Bounds from closed walks for the Hubbard model on a chain with four-rings, hexagons and five sites per cell at n = 1

Spin-½ electrons move on an infinite one-dimensional lattice with sites A, B, C, D and E in each cell. Each cell's bonds, with the far end's cell offset in brackets, are of four types:
  α: A–E, B–E, with t = 1
  β: C–E, with t = 1
  γ: D–E(1), E–D(1), with t = 1
  δ: A–D, B–D, with t = 0.5
Coordination numbers are 2 for A and B, 1 for C, 4 for D, and 5 for E.

  H = −Σ_bonds t T_ij + Σ_sites U d_i,

with T_ij = Σ_σ (c†_iσ c_jσ + h.c.), n_i = n_i↑ + n_i↓ and d_i = n_i↑ n_i↓. Here U = 3. There is n = 1 electron per site, and e is the ground-state energy per site. What do closed walks prove about e and ⟨d⟩?

Bounds are rounded outwards (lower ones down, upper ones up). Gaps come from the printed bounds, as does the percentage after “at least”, which is rounded down.

The Langer–Mattis bound. The lattice is bipartite, so averaging over particle–hole conjugation makes every ⟨n_iσ⟩ = ½. Then b_iσ = (2n_i,−σ − 1)c_iσ has {b, b†} = 1 and ⟨{c, b†}⟩ = 0, so c and b obey Pauli's principle as two orbitals would. Since d = (c†b + b†c)/4 + n_σ/2, H is quadratic in them apart from U/4 per site, and a level ε of the hopping matrix gives the block [[ε, 0.375], [0.375, 0]] for each spin. Filling the negative levels gives
  e ≥ 0.75 − avg √(ε² + 0.5625),
where avg is the mean over that matrix's spectrum. The Fermi sea in a staggered magnetic field ±Δ has ⟨d_i⟩ = ¼ − m_i², m_i being its staggered shift of ⟨n_i↑⟩. With |U|m² ≥ 2Δm − Δ²/|U|,
  e ≤ 0.75 + Δ²/3 − avg √(ε² + Δ²).

At wave number k the levels solve ε⁵ − (5.5 + 2 cos 2k)ε³ + (4 cos k)ε² + 0.5ε = 0. Let w count the walks of j steps to each site, weighted by the product of their t. Then Σw², averaged over the start, is M_2j = avg ε^2j.
  From A (and likewise B), by j:
    1: 1 on E; 0.5 on D. Σw² = 1.25.
    2: 1.25 on A, B; 1 on D(−1), C, D(1); 0.5 on E(−1), E(1). Σw² = 6.625.
    3: 5.5 on E; 2.25 on D; 1 on E(−2), A(−1), B(−1), A(1), B(1), E(2); 0.5 on D(−2), C(−1), C(1), D(2). Σw² = 42.3125.
    4: 7.5 on D(−1), D(1); 6.625 on A, B; 5.5 on C; 5.25 on E(−1), E(1); 1.25 on A(−2), B(−2), A(2), B(2); 1 on D(−3), C(−2), C(2), D(3); 0.5 on E(−3), E(3). Σw² = 296.40625.
  From C, by j:
    1: 1 on E. Σw² = 1.
    2: 1 on D(−1), A, B, C, D(1). Σw² = 5.
    3: 5 on E; 1 on E(−2), D, E(2); 0.5 on A(−1), B(−1), A(1), B(1). Σw² = 29.
    4: 6.5 on D(−1), D(1); 5.5 on A, B; 5 on C; 2 on E(−1), E(1); 1 on D(−3), A(−2), B(−2), C(−2), A(2), B(2), C(2), D(3). Σw² = 186.
    5: 29 on E; 10.5 on E(−2), E(2); 9.5 on D; 5.25 on A(−1), B(−1), A(1), B(1); 3 on D(−2), D(2); 2 on C(−1), C(1); 1 on E(−4), E(4); 0.5 on A(−3), B(−3), A(3), B(3). Σw² = 1291.
  From D, by j:
    1: 1 on E(−1), E(1); 0.5 on A, B. Σw² = 2.5.
    2: 2.5 on D; 1 on D(−2), A(−1), B(−1), C(−1), E, A(1), B(1), C(1), D(2). Σw² = 15.25.
    3: 6.5 on E(−1), E(1); 2.25 on A, B; 2 on D(−1), D(1); 1 on E(−3), C, E(3); 0.5 on A(−2), B(−2), A(2), B(2). Σw² = 106.625.
    4: 15.25 on D; 9.5 on E; 8 on D(−2), D(2); 7.5 on A(−1), B(−1), A(1), B(1); 6.5 on C(−1), C(1); 3 on E(−2), E(2); 1 on D(−4), A(−3), B(−3), C(−3), A(3), B(3), C(3), D(4). Σw² = 786.3125.
  From E, by j:
    1: 1 on D(−1), A, B, C, D(1). Σw² = 5.
    2: 5 on E; 1 on E(−2), D, E(2); 0.5 on A(−1), B(−1), A(1), B(1). Σw² = 29.
    3: 6.5 on D(−1), D(1); 5.5 on A, B; 5 on C; 2 on E(−1), E(1); 1 on D(−3), A(−2), B(−2), C(−2), A(2), B(2), C(2), D(3). Σw² = 186.
    4: 29 on E; 10.5 on E(−2), E(2); 9.5 on D; 5.25 on A(−1), B(−1), A(1), B(1); 3 on D(−2), D(2); 2 on C(−1), C(1); 1 on E(−4), E(4); 0.5 on A(−3), B(−3), A(3), B(3). Σw² = 1291.
Carried on to j = 6, this gives M_2 = (2 × 1.25 + 1 + 2.5 + 5)/5 = 2.2, M_4 = (2 × 6.625 + 5 + 15.25 + 29)/5 = 12.5, M_6 = (2 × 42.3125 + 29 + 106.625 + 186)/5 = 81.25, M_8 = 571.225, M_10 = 4243.5125 and M_12 ≈ 32764. Numbers marked ≈ are rounded from exact fractions, which the later steps use.

In x = ε², the square root has negative even derivatives and positive odd ones. So Gauss's quadrature overestimates its mean, and Radau's, with an extra node at x = 0, underestimates it.
  One Gauss node, at M_2: e ≥ 0.75 − √(2.2 + 0.5625) ≥ −0.9121.
  One Radau node, at M_4/M_2 = 125/22 with weight M_2²/M_4 = 0.3872, and Δ = 1.2: 0.75 + 0.48 − (0.6128) × 1.2 − (0.3872)√(125/22 + 1.44) gives e ≤ −0.5386.
More nodes are zeros of the orthogonal polynomials P_(j+1) = εP_j − a_j P_(j−1), with a_j = 2.2, 383/110, 5625/4213, ≈3.6973, ≈1.8186, ≈1.6627. An equation with ≈ has rounded coefficients, and the nodes solve the exact one. Each sum is of weight × square root, and its bound is certified from unrounded values.
  Gauss, to M_6: 766x² − 5375x + 2250 = 0 at 0.447091 and 6.569880; 0.713707 × 1.004784 + 0.286293 × 2.670652 ≈ 1.481710, so e ≥ −0.7318.
  Radau, to M_8, Δ = 1.14: 2250x² − 24107x + 53875 = 0 at 3.17670 and 7.53752; 0.53763 × 1.14000 + 0.29470 × 2.11573 + 0.16767 × 2.97273 ≈ 1.73484, so e ≤ −0.5516.
  Gauss, to M_10: x³ − 12.533x² + 36.706x − 5.3419 ≈ 0 at 0.15348, 4.31712 and 8.06224; 0.60952 × 0.84616 + 0.27815 × 2.20899 + 0.11233 × 2.93679 ≈ 1.46007, so e ≥ −0.7101.
  Radau, to M_12, Δ = 1.13: x³ − 14.196x² + 54.52x − 45.155 ≈ 0 at 1.13879, 4.80548 and 8.25128; 0.47402 × 1.13000 + 0.17757 × 1.55425 + 0.25452 × 2.46625 + 0.09389 × 3.08678 ≈ 1.72916, so e ≤ −0.5535.
Walks of 16 steps give −0.7082 ≤ e ≤ −0.5538, and of 24 or 32 steps give −0.7073 ≤ e ≤ −0.5538, in <0.1 s. By Radau's rule the lower formula is at most −0.7072.

Anderson's bound instead spreads one cell of H − μN over equivalent terms of an operator h on the sites A0 B0 C0 D0 E0 D1, numbered from 1, and takes its lowest level over all particle numbers. Sites are named by position, so B1 is site B of cell 1. The best weights, at μ = 1.5, round to
  h = −2(T_15 + T_25)/2 − T_35 − 2 T_56 − (T_14 + T_24)/2 + 6(d_1 + d_2)/2 + 3 d_3 − 0.35 d_4 + 3.35 d_6 + 3 d_5 − 3(n_1 + n_2)/2 − 1.5 n_3 + 0.18 n_4 − 1.68 n_6 − 1.5 n_5.
With 0, 1, 2, … electrons the lowest levels are about 0.00, −4.22, −7.65, −9.15, −10.58, −11.54, −11.826, −11.54, −10.58, −9.15, −7.65, −4.21, 0.00. The proved minimum gives e ≥ [−11.8264 + 1.5 × 5]/5 ≥ −0.8653.
Below, U varies, and the best bounds' gap is relative to |upper bound|.
U | Langer–Mattis | cluster | upper bound | gap
0.75 | −0.9454 | −1.1730 | −0.8970 | 5.4%
1.5 | −0.8505 | −1.0573 | −0.7579 | 12%
3 | −0.7073 | −0.8653 | −0.5538 | 28%
6 | −0.5183 | −0.6021 | −0.3357 | 54%
12 | −0.3232 | −0.3535 | −0.1789 | 81%
The cluster is better in no row. At large U the two formulas tend to −4.4/|U| and −2.2/|U|.

At U = 3, a matrix-product state of bond dimension 100 improves the upper bound to −0.6083, so at least 35% of the gap between the two 32-step bounds lies on the upper side. Thus −0.7073 ≤ e ≤ −0.6083. The lower bound comes from walks of 32 steps, by a separate certificate that is not shown. Since e is concave in U with slope ⟨d⟩, the chord to U = 12 gives ⟨d⟩ ≥ (−0.3232 + 0.6083)/9 ≥ 0.031, and that to U = 0.75 gives ⟨d⟩ ≤ (−0.6083 + 0.9454)/2.25 ≤ 0.150. Uncertified, the lower formula's slope is 0.081, and the best trial state has 0.103.